The total spin of the ground state of a Heisenberg magnet on a bow tie

Site i has spin sᵢ and spin vector Sᵢ (ħ = 1). How large can the total spin of a ground state be, and how much does a larger spin cost?
  (a) H = S₁·S₂ + S₁·S₃ + S₂·S₃ + S₃·S₄ + S₃·S₅ + S₄·S₅, with spin 1/2 on sites 1, 2, 4 and 5; 3/2 on site 3
  (b) H = 2S₁·S₂ + S₁·S₃ + S₂·S₃ + S₃·S₄ + S₃·S₅ + 2S₄·S₅, with all spins 1
  (c) H = S₁·S₂ + S₁·S₃ + S₂·S₃ + S₃·S₄ + S₃·S₅ + S₄·S₅, with all spins 1

(a) First take the state with
  S₁ + S₂ + S₄ + S₅ (spin 2) and S₃ coupled to spin 1/2 up, with scalar product −9/2 and ⟨S₁ᶻ⟩ = ⟨S₂ᶻ⟩ = ⟨S₄ᶻ⟩ = ⟨S₅ᶻ⟩ = 1/4, ⟨S₃ᶻ⟩ = −1/2
In a group of sites at its largest spin p, Sᵢ acts as sᵢ/p times the group's spin, and an inner bond gives sᵢsⱼ. The moments follow from a rule: if spins p and q are coupled to total spin S with Sᶻ = S, the first has the mean z component [S(S+1) + p(p+1) − q(q+1)]/(2S + 2). This gives ⟨H⟩ = 1/4 − 9/8 − 9/8 − 9/8 − 9/8 + 1/4 = −4.

Over all pairs of a group with total spin S, Σ Sᵢ·Sⱼ = [S(S+1) − Σ sᵢ(sᵢ+1)]/2. Two groups of sites whose spins add up to p and q have, at total spin S, a scalar product of at least [S(S+1) − p(p+1) − q(q+1)]/2. When a block's field μ equals one of its allowed values of S, S(S+1)/2 − μS is least there. A multiplet of spin 3/2 or more has a member with Σᵢ Sᵢᶻ ≥ 3/2. On it, write H as the sum of the left sides in
  (3/5)[S₁·S₂ − (S₁ + S₂)ᶻ] ≥ (3/5)[(2 − 2·(3/4))/2 − 1] = −9/20
  (3/5)[S₄·S₅ − (S₄ + S₅)ᶻ] ≥ −9/20
  (3/5)[S₃·(S₁ + S₂ + S₄ + S₅) − (3/2)(S₁ + S₂ + S₃ + S₄ + S₅)ᶻ] ≥ (3/5)[(15/4 − 15/4 − 6)/2 − 9/4] = −63/20
  (2/5)[S₁·S₂ + S₁·S₃ + S₂·S₃ − (3/2)(S₁ + S₂ + S₃)ᶻ] ≥ (2/5)[(15/4 − 2·(3/4) − 15/4)/2 − 9/4] = −6/5
  (2/5)[S₃·S₄ + S₃·S₅ + S₄·S₅ − (3/2)(S₃ + S₄ + S₅)ᶻ] ≥ (2/5)[(15/4 − 15/4 − 2·(3/4))/2 − 9/4] = −6/5
  (21/10)Σᵢ Sᵢᶻ ≥ 63/20
The shared terms add up: 3/5 + 2/5 = 1 for S₁·S₂, S₄·S₅, S₁·S₃, S₂·S₃, S₃·S₄, S₃·S₅; −3/5 − (3/5)·(3/2) − (2/5)·(3/2) + 21/10 = 0 for S₁ᶻ, S₂ᶻ, S₄ᶻ, S₅ᶻ; −(3/5)·(3/2) − (2/5)·(3/2) − (2/5)·(3/2) + 21/10 = 0 for S₃ᶻ. So its energy is at least −33/10 = −3.3.

Every ground state therefore has spin 1/2, and reaching spin 3/2 costs at least −33/10 + 4 = 7/10 = 0.7. Numerically (uncertified) the two energies are −4.000 and −2.500, so that is 47% of the true cost.

(b) First take the state with
  the singlets S₁·S₂ = S₄·S₅ = −2
  S₃ᶻ = 1
A bond between separate factors of the state gives ⟨Sᵢᶻ⟩⟨Sⱼᶻ⟩. This gives ⟨H⟩ = 2·(−2) + 2·(−2) = −8.

A multiplet of spin 2 or more has a member with Σᵢ Sᵢᶻ ≥ 2. On it, write H as the sum of the left sides in
  S₁·S₂ − (S₁ + S₂)ᶻ ≥ (2 − 2·2)/2 − 1 = −2
  S₄·S₅ − (S₄ + S₅)ᶻ ≥ −2
  S₁·S₂ + S₁·S₃ + S₂·S₃ − (S₁ + S₂ + S₃)ᶻ ≥ (2 − 3·2)/2 − 1 = −3
  S₃·S₄ + S₃·S₅ + S₄·S₅ − (S₃ + S₄ + S₅)ᶻ ≥ −3
  2Σᵢ Sᵢᶻ ≥ 4
Here 1 + 1 = 2 for S₁·S₂, S₄·S₅; −1 − 1 + 2 = 0 for S₁ᶻ, S₂ᶻ, S₄ᶻ, S₅ᶻ, S₃ᶻ. So its energy is at least −6.

Every ground state therefore has spin at most 1, and reaching spin 2 costs at least −6 + 8 = 2. Numerically the two energies are −8.000 and −5.000, so that is 67% of the true cost.

(c) First take the state with
  the singlets S₁·S₂ = S₃·S₅ = −2
  S₄ᶻ = 1
This gives ⟨H⟩ = −2 − 2 = −4.

If the spins of two groups of sites add up to p ≥ q, the scalar product of their spin vectors is at least −q(p + 1). A multiplet of spin 3 or more has a member with Σᵢ Sᵢᶻ ≥ 3. On it, write H as the sum of the left sides in
  (1/2)[S₁·S₂ − 2(S₁ + S₂)ᶻ] ≥ (1/2)[(6 − 2·2)/2 − 4] = −3/2
  (1/2)[S₄·S₅ − 2(S₄ + S₅)ᶻ] ≥ −3/2
  (1/2)S₃·(S₁ + S₂ + S₄ + S₅) ≥ −(1/2)·1·5 = −5/2
  (1/2)[S₁·S₂ + S₁·S₃ + S₂·S₃ − 2(S₁ + S₂ + S₃)ᶻ] ≥ (1/2)[(6 − 3·2)/2 − 4] = −2
  (1/2)[S₃·S₄ + S₃·S₅ + S₄·S₅ − 2(S₃ + S₄ + S₅)ᶻ] ≥ −2
  2Σᵢ Sᵢᶻ ≥ 6
Here 1/2 + 1/2 = 1 for S₁·S₂, S₄·S₅, S₁·S₃, S₂·S₃, S₃·S₄, S₃·S₅; −(1/2)·2 − (1/2)·2 + 2 = 0 for S₁ᶻ, S₂ᶻ, S₄ᶻ, S₅ᶻ, S₃ᶻ. So its energy is at least −7/2 = −3.5.

Every ground state therefore has spin at most 2, and reaching spin 3 costs at least −7/2 + 4 = 1/2 = 0.5. Numerically the two energies are −5.000 and −3.000, so that is 25% of the true cost.